Bottom of the lowest band, from local energies, in a square lattice with plane group p4

A particle in the infinite continuum has H = −∇² + V, where

V = −0.6 C₁ + 1.5 C₂ + 0.4 C₃
C₁ = cos x + cos y
C₂ = cos x cos y
C₃ = cos(2x + y) + cos(x − 2y)

Lengths are in units of a/2π and energies of (2πħ/a)²/2m, for a square of side a. Reciprocal vectors G = (h, j) have integer entries, and |G|² = h² + j². Bound the least energy E₀, which is measured from V's mean.

Bounds are rounded outwards (lower ones down, upper ones up). Percentages come from the printed numbers.

Term by term V ≥ −(0.6×2 + 1.5×1 + 0.4×2) = −3.5, and subdividing the cell proves V ≥ v = −1.68. To improve on E₀ ≥ −1.68, write H = (∇ + ∇S)†·(∇ + ∇S) + ε, with S real and periodic. Here ε = V + ∇²S − |∇S|² is the local energy of exp(−S). The first term is nonnegative and annihilates exp(−S), so min ε ≤ E₀ ≤ max ε (Barta).

Build S from C₁, C₂ and C₃. Each symmetrized wave C below has −∇²C = tC, so its coefficient in ∇Cᵢ·∇Cⱼ is that in CᵢCⱼ times (tᵢ + tⱼ − t)/2.

wave | t | size at most
C₁ | 1 | 2
C₂ | 2 | 1
C₃ | 5 | 2
C₄ = cos 2x + cos 2y | 4 | 2
C₅ = cos(2x − y) + cos(x + 2y) | 5 | 2
C₆ = cos 2x cos 2y | 8 | 1
C₇ = cos 3x + cos 3y | 9 | 2
C₈ = cos(3x + y) + cos(x − 3y) | 10 | 2
C₉ = cos(3x − y) + cos(x + 3y) | 10 | 2
C₁₀ = cos(3x + 2y) + cos(2x − 3y) | 13 | 2
C₁₁ = cos(4x + 2y) + cos(2x − 4y) | 20 | 2

C₁² = 1 + 2 C₂ + (1/2) C₄, so |∇C₁|² = 1 − (1/2) C₄
C₁C₂ = (1/2) C₁ + (1/4) C₃ + (1/4) C₅, so ∇C₁·∇C₂ = (1/2) C₁ − (1/4) C₃ − (1/4) C₅
C₁C₃ = C₂ + (1/2) C₄ + C₆ + (1/2) C₈, so ∇C₁·∇C₃ = 2 C₂ + (1/2) C₄ − C₆ − C₈
C₂² = 1/4 + (1/4) C₄ + (1/4) C₆, so |∇C₂|² = 1/2 − (1/2) C₆
C₂C₃ = (1/4) C₁ + (1/4) C₅ + (1/4) C₇ + (1/4) C₁₀, so ∇C₂·∇C₃ = (3/4) C₁ + (1/4) C₅ − (1/4) C₇ − (3/4) C₁₀
C₃² = 1 + C₉ + (1/2) C₁₁, so |∇C₃|² = 5 − (5/2) C₁₁

For S = s₁C₁ + s₂C₂ + s₃C₃, ε has mean −s₁² − 0.5 s₂² − 5 s₃², and its terms include C₁ times −0.6 − s₁ − s₁s₂ − 1.5 s₂s₃, C₂ times 1.5 − 2 s₂ − 4 s₁s₃ and C₃ times 0.4 − 5 s₃ + 0.5 s₁s₂.

The coefficients −0.6, 0.75 and 0.08 would make ∇²S cancel V. Tuned for a term-by-term estimate, S = −0.37 C₁ + 0.78 C₂ + 0.051 C₃ gives
ε = −0.454105 − 0.00107 C₁ + 0.01548 C₂ + 0.0007 C₃ + 0.08732 C₄ − 0.16419 C₅ + 0.26646 C₆ + 0.01989 C₇ − 0.03774 C₈ + 0.05967 C₁₀ + 0.0065025 C₁₁.
The waves add up to at most 1.0362 in size, so E₀ ≥ −1.491.

Tuned for the true minimum, S = −0.23 C₁ + 0.52 C₂ + 0.068 C₃ gives
ε = −0.21122 − 0.30344 C₁ + 0.52256 C₂ + 0.0002 C₃ + 0.04209 C₄ − 0.07748 C₅ + 0.10392 C₆ + 0.01768 C₇ − 0.03128 C₈ + 0.05304 C₁₀ + 0.01156 C₁₁.
At (0, π/2), ε ≈ −0.577, and subdivision proves −0.590 ≤ ε ≤ 1.09 everywhere.

Since min ε is concave in S, it can be maximized numerically, and then proved by subdivision. The listed waves join S in order of their terms' sizes in the last ε above. The shortfall is measured from the upper end of −0.415505 ≤ E₀ ≤ −0.415504, which Ritz's method and a Schur complement give in 448 fully symmetric functions (the ground state is positive, so it has that symmetry).

waves in S | rounded coefficients of C₁, C₂, C₃ | E₀ ≥ | relative shortfall | time
C₁, C₂ and C₃ | −0.23, 0.51, 0.067 | −0.589 | 42% | 37 ms
+ C₅, C₁₀ | −0.21, 0.56, 0.075 | −0.564 | 36% | 69 ms
+ C₄, C₆, C₈ | −0.32, 0.67, 0.061 | −0.457 | 10% | 76 ms
+ C₇, C₉, C₁₁ | −0.31, 0.65, 0.068 | −0.450 | 8.3% | 94 ms
+ 11 more from the previous row's ε | −0.36, 0.72, 0.056 | −0.4197 | 1.0% | 0.3 s
+ 22 more from the previous row's ε | −0.36, 0.72, 0.056 | −0.41571 | 0.050% | 2.0 s

Add one wave to C₁, C₂ and C₃ and optimize again, for six of the eight others. C₄ with a rounded coefficient of −0.013 gives E₀ ≥ −0.580 (removing 5.2% of the shortfall), C₅ with −0.0069 gives −0.576 (7.5%), C₆ with 0.013 gives −0.553 (21%), C₇ with 0.0028 gives −0.573 (9.2%) and C₁₀ with 0.0041 gives −0.567 (13%). C₈ removes little or nothing.

Second-order perturbation theory gives −0.6²×1/1 − 1.5²×(1/4)/2 − 0.4²×1/5 ≈ −0.6733, which is provably too low, by about 62% of |E₀|.